Mean-field theory and entanglement in the transverse-field Ising model on a star with four arms

Each site has a spin ½ with Pauli matrices X, Y, Z, and a string is a product of these. Is the lowest energy of a product of single-site states also a lower bound on the lowest eigenvalue E₀?
  (a) H = −Z₁Z₂ − Z₁Z₃ − Z₁Z₄ − Z₁Z₅ − 3X₁ − 3X₂ − 3X₃ − 3X₄ − 3X₅
  (b) H = 2Z₁Z₂ + 2Z₁Z₃ + 2Z₁Z₄ + 2Z₁Z₅ − 2X₁ − 3X₂ − 3X₃ − 3X₄ − 3X₅

Bounds are rounded outwards (lower ones down, upper ones up). Percentages come from the rounded numbers as printed.

(a) Such a product, with Bloch vectors (xᵢ, yᵢ, zᵢ), has the energy E = −z₁z₂ − z₁z₃ − z₁z₄ − z₁z₅ − 3x₁ − 3x₂ − 3x₃ − 3x₄ − 3x₅. Each vector has length at most 1, so with one Lagrange multiplier for each site,
  L = 3(x₁² + z₁²) + 3(x₂² + z₂²) + 3(x₃² + z₃²) + 3(x₄² + z₄²) + 3(x₅² + z₅²) ≤ 15,
and completing the squares gives
  2E + L + 15 = 3(x₁ − 1)² + 3(x₂ − 1)² + 3(x₃ − 1)² + 3(x₄ − 1)² + 3(x₅ − 1)² + (1/3)(−z₁ + 3z₂)² + (1/3)(−z₁ + 3z₃)² + (1/3)(−z₁ + 3z₄)² + (1/2)(2z₁ − z₅)² + (5/2)z₅².
So every product of single-site states, and every mixture of them, has E ≥ −(15 + 15)/2 = −15.

Now allow entanglement, and take these blocks side by side (unnormalized, with Z = 1 on ↑):
  6|↑↑↑⟩ + 5|↑↑↓⟩ + 5|↑↓↑⟩ + 4|↑↓↓⟩ + 4|↓↑↑⟩ + 5|↓↑↓⟩ + 5|↓↓↑⟩ + 6|↓↓↓⟩ on sites 1, 2 and 3, with ⟨X₁⟩ = 49/51, ⟨Z₁⟩ = 0, ⟨X₂⟩ = ⟨X₃⟩ = 50/51, ⟨Z₁Z₂⟩ = ⟨Z₁Z₃⟩ = 10/51
  |↑⟩ + |↓⟩ on site 4, with ⟨X₄⟩ = 1, ⟨Z₄⟩ = 0
  |↑⟩ + |↓⟩ on site 5, with ⟨X₅⟩ = 1, ⟨Z₅⟩ = 0
A term's mean is the product of its parts' means in the blocks. This gives ⟨H⟩ = −10/51 − 10/51 − 3·(49/51) − 3·(50/51) − 3·(50/51) − 3 − 3 = −773/51 ≤ −15.1568. That is 1.0% deeper than the bound on products. So mean-field theory gives no lower bound, and every ground state is entangled.

On any set of mutually anticommuting strings P, Σ⟨P⟩² ≤ 1, because the operator Σ⟨P⟩P has the mean Σ⟨P⟩² and squares to that same number. These inequalities can be added with weights. The weighted sets
  1 × {Z₁Z₂, X₁}
  4 × {Z₁Z₂, X₂}
  1 × {Z₁Z₃, X₁}
  4 × {Z₁Z₃, X₃}
  1 × {Z₁Z₄, X₁}
  4 × {Z₁Z₄, X₄}
  1 × {Z₁Z₅, X₁}
  4 × {Z₁Z₅, X₅}
add up to 5⟨Z₁Z₂⟩² + 5⟨Z₁Z₃⟩² + 5⟨Z₁Z₄⟩² + 5⟨Z₁Z₅⟩² + 4⟨X₁⟩² + 4⟨X₂⟩² + 4⟨X₃⟩² + 4⟨X₄⟩² + 4⟨X₅⟩² ≤ 20. By Cauchy–Schwarz, with each squared coupling divided by its coefficient in that sum,
  ⟨H⟩² ≤ 20·(1/5 + 1/5 + 1/5 + 1/5 + 9/4 + 9/4 + 9/4 + 9/4 + 9/4) = 241,
so all states have ⟨H⟩ ≥ −√241 ≥ −15.5242.

Hence −15.5242 ≤ E₀ ≤ −15.1568, a gap of 2.4% of the trial energy's depth below the spectrum's mean (at 0). Numerically (uncertified) E₀ ≈ −15.3378, so the lower bound has 51% of the slack.

(b) Here E = 2z₁z₂ + 2z₁z₃ + 2z₁z₄ + 2z₁z₅ − 2x₁ − 3x₂ − 3x₃ − 3x₄ − 3x₅. With
  L = 5(x₁² + z₁²) + 4(x₂² + z₂²) + 4(x₃² + z₃²) + 4(x₄² + z₄²) + 4(x₅² + z₅²) ≤ 21,
we have
  2E + L + 49/5 = (z₁ + 2z₂)² + (z₁ + 2z₃)² + (z₁ + 2z₄)² + 2(z₁ + z₅)² + 2z₅² + (1/4)(4x₂ − 3)² + (1/4)(4x₃ − 3)² + (1/4)(4x₄ − 3)² + (1/4)(4x₅ − 3)² + (1/5)(5x₁ − 2)².
So every product of single-site states has E ≥ −(21 + 49/5)/2 = −77/5 = −15.4.

Now allow entanglement, and start from the state with X₁ = X₂ = X₃ = X₄ = X₅ = 1. With c = cos θ and s = sin θ, U = exp(iθG/2) has U†PU = cP + i·sPG if P anticommutes with G. Apply U in turn for
  G = Y₁Z₂, c₁ = 12/13, s₁ = −5/13
  G = Z₁Y₅, c₂ = 12/13, s₂ = −5/13
  G = Z₁Y₃, c₃ = 12/13, s₃ = −5/13
  G = Z₁Y₄, c₄ = 12/13, s₄ = −5/13
Only products of the fixed strings have nonzero means in the starting state, so ⟨Z₁Z₂⟩ = s₁ = −5/13, ⟨Z₁Z₃⟩ = s₃ = −5/13, ⟨Z₁Z₄⟩ = s₄ = −5/13, ⟨Z₁Z₅⟩ = s₂ = −5/13, ⟨X₁⟩ = c₁c₂c₃c₄ = 20736/28561, ⟨X₂⟩ = c₁ = 12/13, ⟨X₃⟩ = c₃ = 12/13, ⟨X₄⟩ = c₄ = 12/13, ⟨X₅⟩ = c₂ = 12/13. This gives ⟨H⟩ = 2·(−5/13) + 2·(−5/13) + 2·(−5/13) + 2·(−5/13) − 2·(20736/28561) − 3·(12/13) − 3·(12/13) − 3·(12/13) − 3·(12/13) ≤ −15.6058. That is 1.3% deeper than the bound on products, so the ground state is entangled.

The weighted sets
  1 × {Z₁Z₂, X₁}
  6 × {Z₁Z₂, X₂}
  1 × {Z₁Z₃, X₁}
  6 × {Z₁Z₃, X₃}
  1 × {Z₁Z₄, X₁}
  6 × {Z₁Z₄, X₄}
  1 × {Z₁Z₅, X₁}
  6 × {Z₁Z₅, X₅}
add up to 7⟨Z₁Z₂⟩² + 7⟨Z₁Z₃⟩² + 7⟨Z₁Z₄⟩² + 7⟨Z₁Z₅⟩² + 4⟨X₁⟩² + 6⟨X₂⟩² + 6⟨X₃⟩² + 6⟨X₄⟩² + 6⟨X₅⟩² ≤ 28. By Cauchy–Schwarz,
  ⟨H⟩² ≤ 28·(4/7 + 4/7 + 4/7 + 4/7 + 4/4 + 9/6 + 9/6 + 9/6 + 9/6) = 260,
so all states have ⟨H⟩ ≥ −2√65 ≥ −16.1246.

Hence −16.1246 ≤ E₀ ≤ −15.6058, a gap of 3.3% of the trial energy's depth below the spectrum's mean (at 0). Numerically E₀ ≈ −15.6430, so the lower bound has 93% of the slack.